³³S in the d5/2–s1/2–d3/2 shell model with pairing and quadrupole forces, spin 5/2

³³S is modelled as eight protons and nine neutrons outside an inert ¹⁶O core, in the finite basis of the orbits 0d5/2, 1s1/2 and 0d3/2 at ε = 0, 0.9 and 5.1 MeV. They interact only through isovector pairing of time-reversed states, with G = 0.8 MeV (so that a J = 0 pair in one orbit gains (j + ½)G), and the force −0.4 MeV·(r₁r₂/b²)² P₂(cos θ₁₂) between distinct nucleons, for oscillator orbitals of length b. Bound E, the lowest of the 2,361 levels with spin I = 5/2.

Bounds are rounded outwards (lower ones down, upper ones up). Gaps come from the printed numbers.

Diagonal elements of the interaction V, in MeV:
d5/2–d5/2, J = 0…5: −3.52, −0.74, −0.11, 0.46, 0.56, −0.40
d5/2–s1/2, J = 2, 3: 0.16, −0.80 (T = 0) and −0.16, 0.80 (T = 1)
d5/2–d3/2, J = 1…4: −0.87, 0.30, 0.43, −0.40 (T = 0) and −0.70, −0.08, 0.80, −0.16 (T = 1)
s1/2–s1/2, J = 0, 1: −0.80, 0
s1/2–d3/2, J = 1, 2: −0.80, −0.16 (T = 0) and 0.80, 0.16 (T = 1)
d3/2–d3/2, J = 0…3: −2.58, −0.20, 0.59, −0.20
Between J = 0 pairs in d5/2, s1/2, d3/2, V ≈ [−3.52, −2.77, −2.30; −2.77, −0.80, −2.26; −2.30, −2.26, −2.58].

Average over all determinants of protons (d5/2)⁶ (s1/2)², neutrons (d5/2)⁶ (s1/2)² (d3/2)¹. Pair counts times means of the unrounded V, isospin 0 then 1, are 21·(−0.160) + 45·0.064 for d5/2–d5/2, 12·(−0.400) + 36·0.400 for d5/2–s1/2, 3·(−0.070) + 9·0.070 for d5/2–d3/2, 3·0 + 3·(−0.800) for s1/2–s1/2 and 1·(−0.400) + 3·0.400 for s1/2–d3/2. With Σε = 8.7, this centroid, taken without regard to spin, is 16.64.

H is the sum over 136 pairs of V + (ε₁ + ε₂)/16, whose lowest eigenvalues, with their (J, T), are at least −7.143 (0, 1), −2.424 (1, 0), −1.769 (3, 0) and −1.658 (2, 1). So E ≥ 136·(−7.143) ≥ −971.45. By Sasaki's bound one pair state holds at most (17 − 1)/2 = 8 pairs, so filling the multiplets gives E ≥ 24·(−7.143) + 24·(−2.424) + 56·(−1.769) + 32·(−1.658) ≥ −381.73.

Minimizing ⟨H⟩ over two-body density matrices that obey necessary conditions gives a lower bound. Coupled to good angular momentum, the matrix has 63 entries, with ⟨I²⟩ = 35/4 (which fixes the spin only on average) and ⟨T²⟩ ≥ 3/4. D, Q and G require ⟨O†O⟩ ≥ 0 for O = aa, a†a† and a†a, and T1 and T2 require ⟨O†O + OO†⟩ ≥ 0 for a†a†a† and a†a†a, in blocks labelled by the rank and isospin of O. Where a row's optimum clearly violates a block not yet imposed, one is named.
conditions | blocks, largest size | E ≥ | gap | violated eigenvalue | time
D | 10, 5 | −595.35 | 9286% | G(1, 0): −22 | 30 ms
DQ | 20, 5 | −64.45 | 1144% | G(1, 0): −2.3 | 50 ms
DG | 22, 8 | −14.79 | 382% | Q(1, 0): −0.24 | 80 ms
DQG | 32, 8 | −1.03 | 171% | T2(1/2, 1/2): −0.17 | 90 ms
+T1 | 45, 22 | −0.97 | 170% | T2(1/2, 1/2): −0.11 | 0.2 s
+T2 | 60, 66 | 4.33 | 89% | – | 0.9 s
From above, diagonalization (10,014 states, 2 s) gives 10.12. So 4.33 ≤ E ≤ 10.12 MeV, with the lower bound from the +T2 row, whose own certificate isn't printed. Gaps to that upper bound are shares of 6.52 MeV, the trial state's gain below the centroid.

In the trial state, the DQG certificate's squares make up its gap of 11.15 MeV (G 72%, Q 28%). Of its 12 G blocks, these matter most. Listed, from unrounded values, are the lowest eigenvalue at the DQ optimum, the MeV lost if the block is dropped, its squares' value in the trial state, and the main transitions in its leading square.
block | eigenvalue | loss | value | transitions
(1, 0) | −2.26 | 6.9 | 1.33 | 59% d3/2→d5/2, 16% d5/2→d3/2, 14% s1/2→s1/2
(1, 1) | −0.66 | 2.3 | 2.58 | 52% d3/2→d5/2, 20% s1/2→s1/2, 18% d5/2→d5/2
(2, 0) | −1.73 | 1.8 | 1.50 | 57% d3/2→d5/2, 16% d5/2→d3/2, 10% s1/2→d5/2
(3, 0) | −1.33 | 1.7 | 1.25 | 62% d3/2→d3/2, 22% d3/2→d5/2, 7% d5/2→d3/2
(5, 0) | −0.22 | 0.32 | 0.84 | 100% d5/2→d5/2
(4, 0) | −0.61 | 0.14 | 0.39 | 77% d3/2→d5/2, 23% d5/2→d3/2
(2, 1) | −0.34 | 0.0064 | 0.09 | 40% d3/2→d5/2, 32% d3/2→s1/2, 19% s1/2→d5/2

The orbits' occupations (uncertified), and the number of pairs in the fullest J = 0 isotriplet:
optimum | d5/2 | s1/2 | d3/2 | pairs
DQ | 8.94 | 2.19 | 5.86 | 15.71
DQG | 9.79 | 2.57 | 4.64 | 4.34
+T1 | 9.78 | 2.62 | 4.60 | 4.36
+T2 | 10.21 | 2.95 | 3.84 | 3.66
diagonalization | 9.93 | 2.98 | 4.09 | 3.07

With ⟨H⟩ ≤ 10.12 added, the last rung proves that the lowest state has, on average, 8.07 to 11.80 nucleons in d5/2, 0.74 to 3.99 in s1/2 and 1.66 to 6.27 in d3/2. So d5/2 holds at least 0.20 fewer than the 12 of simple filling.